Completing the square for He₂H₆⁹⁺ as a hexagonal umbrella

Nucleus 1 (charge 2) is at (0,0,0); nuclei 2–7 (charge 1) are at height z = −0.5, 1 from the z axis, at azimuths 0°, 60°, …, 300°; nucleus 8 (charge 2) is at (0,0,1.2). They are held fixed. An electron in ℝ³, at distances r₁, …, r₈ from them, has H = −½Δ − 2/r₁ − 1/r₂ − … − 1/r₇ − 2/r₈ in atomic units. We bound its ground energy E from below by an inequality that holds point by point.

Bounds are rounded outwards (lower ones down, upper ones up), and the proved floor on W also leaves a small margin. Gaps, and the percentages of them closed, come from the printed numbers.

For any real vector field F, ‖∇ψ + Fψ‖² ≥ 0 shows that E is at least the infimum of W = V + ½div F − ½|F|², V being H's potential. With unit vectors uᵢ pointing away from the nuclei, div uᵢ = 2/rᵢ. So F = 2u₁ + u₂ + u₃ + u₄ + u₅ + u₆ + u₇ + 2u₈ cancels V exactly, but reaches |F| = 10 far away and proves only E ≥ −50.

The point group C₆v makes the sites within {2–7} equivalent. The distances are
site | to 1 | to 2 | to 3 | to 4 | to 5 | to 6 | to 7 | to 8
1 | 0 | 1.12 | 1.12 | 1.12 | 1.12 | 1.12 | 1.12 | 1.2
2 | 1.12 | 0 | 1 | 1.73 | 2 | 1.73 | 1 | 1.97
8 | 1.2 | 1.97 | 1.97 | 1.97 | 1.97 | 1.97 | 1.97 | 0

Keep those cusps but let F = Σ fᵢuᵢ weaken with tᵢ = rᵢ/(rᵢ + 1.2). Then V + ½div F = Σ [(fᵢ − Zᵢ)/rᵢ + ½uᵢ·∇fᵢ], Zᵢ being the charges. Tuning the coefficients, and then searching among round ones nearby, gives
f₁ = 2 − 2.2t₁ + 0.4t₁² + 1.4t₁(t₂+t₃+t₄+t₅+t₆+t₇) + 0.1t₁t₈,
f₂ = 1 − 3t₂ − 6.3t₂² + 0.3t₂t₁ + 4t₂(t₃+t₇) + 0.7t₂(t₄+t₆) − 2.5t₂t₅ + 1.2t₂t₈,
f₈ = 2 − 0.8t₈ − 3.5t₈² + 0.7t₈t₁ − 0.6t₈(t₂+t₃+t₄+t₅+t₆+t₇),
and the others by symmetry. Far away every t is 1, so Σ fᵢ = 8.7 + 6×0.1 + (−5.2) = 4.1 and W = −8.405. At some nearer points, in floating point, with W from the two rounded columns before it:
point | all tᵢ | all fᵢ | V + ½div F | ½F² | W
centroid | 0.16 0.46 0.46 0.46 0.46 0.46 0.46 0.54 | 2.29 0.06 0.06 0.06 0.06 0.06 0.06 −0.31 | −7.364 | 1.759 | −9.123
midway 2–3 | 0.45 0.29 0.29 0.52 0.60 0.60 0.52 0.61 | 2.92 0.58 0.58 −0.33 0.06 0.06 −0.33 −0.66 | −6.823 | 2.185 | −9.008
midway 1–2 | 0.32 0.32 0.43 0.53 0.56 0.53 0.43 0.56 | 2.60 0.54 0.07 −0.11 0.04 −0.11 0.07 −0.37 | −7.339 | 1.462 | −8.801
midway 1–8 | 0.33 0.55 0.55 0.55 0.55 0.55 0.55 0.33 | 2.87 −0.20 −0.20 −0.20 −0.20 −0.20 −0.20 0.76 | −7.122 | 0.753 | −7.875
midway 2–4 | 0.37 0.42 0.29 0.42 0.52 0.56 0.52 0.60 | 2.68 0.09 0.61 0.09 −0.08 0.10 −0.08 −0.55 | −7.329 | 1.563 | −8.892
At a nucleus W stays finite, but can depend on the direction of approach: −9.08 ± 0.17 at 1, −7.79 ± 1.40 at 2 and −9.18 ± 0.01 at 8. The lowest value that a search finds is −9.337, at the distances 1.2, 0.11, 1.0, 1.8, 2.1, 1.8, 1.0, 2.1 from the nuclei. Points prove nothing between them, so interval arithmetic covers space, up to symmetry, with about 40000 boxes, and proves W ≥ −9.35 in all of them and beyond. Hence E ≥ −9.35.

W is concave in the coefficients, so tuning them is a convex problem. The proved floors below come from unrounded coefficients, tuned with a penalty on their size and a margin far away to spare boxes; the last column is the optimum without those, on sample points and uncertified. If ten million boxes give no proof, the penalty is raised, and the table counts only the last try. Gaps are measured from the top of −8.9713 ≤ E ≤ −8.9652, which 17 Sturmian shells give in 2.9 s.
terms in fᵢ | coefficients | E ≥ | gap/(−E) | boxes | time | optimum
tᵢ | 3 | −11.8 | 32% | 2000 | 0.3 s | −11.7
up to tᵢ² | 6 | −10.4 | 16% | 200000 | 0.7 s | −10.4
up to tᵢ⁴ | 12 | −9.56 | 6.6% | 400000 | 1.1 s | −9.46
up to tᵢ², tᵢtⱼ | 15 | −9.17 | 2.3% | 2000000 | 12 s | −9.09
up to tᵢ³, tᵢtⱼ | 18 | −9.08 | 1.3% | 6000000 | 41 s | −9.05
up to tᵢ⁴, tᵢtⱼ, tᵢ²tⱼ, tᵢtⱼ² | 39 | −9.08 | 1.3% | 800000 | 8.1 s | −8.98
Row 6's own tuning proved only −9.11, so it shows the floor of an earlier field in its family.

From the optimum −10.4, two more powers of tᵢ close 66% of the gap, and the products tᵢtⱼ instead close 91%. Leaving out one product and its symmetric partners lowers the optimum −9.09 to −9.27 for t₁t₂ (1.12 apart), −9.25 for t₁t₈ (1.2 apart), −9.17 for t₂t₈ (1.97 apart) and −9.12 for t₂t₅ (2 apart), but widens the fourth row's optimal gap by under a fifth for t₂t₃ (1 apart) or t₂t₄ (1.73 apart).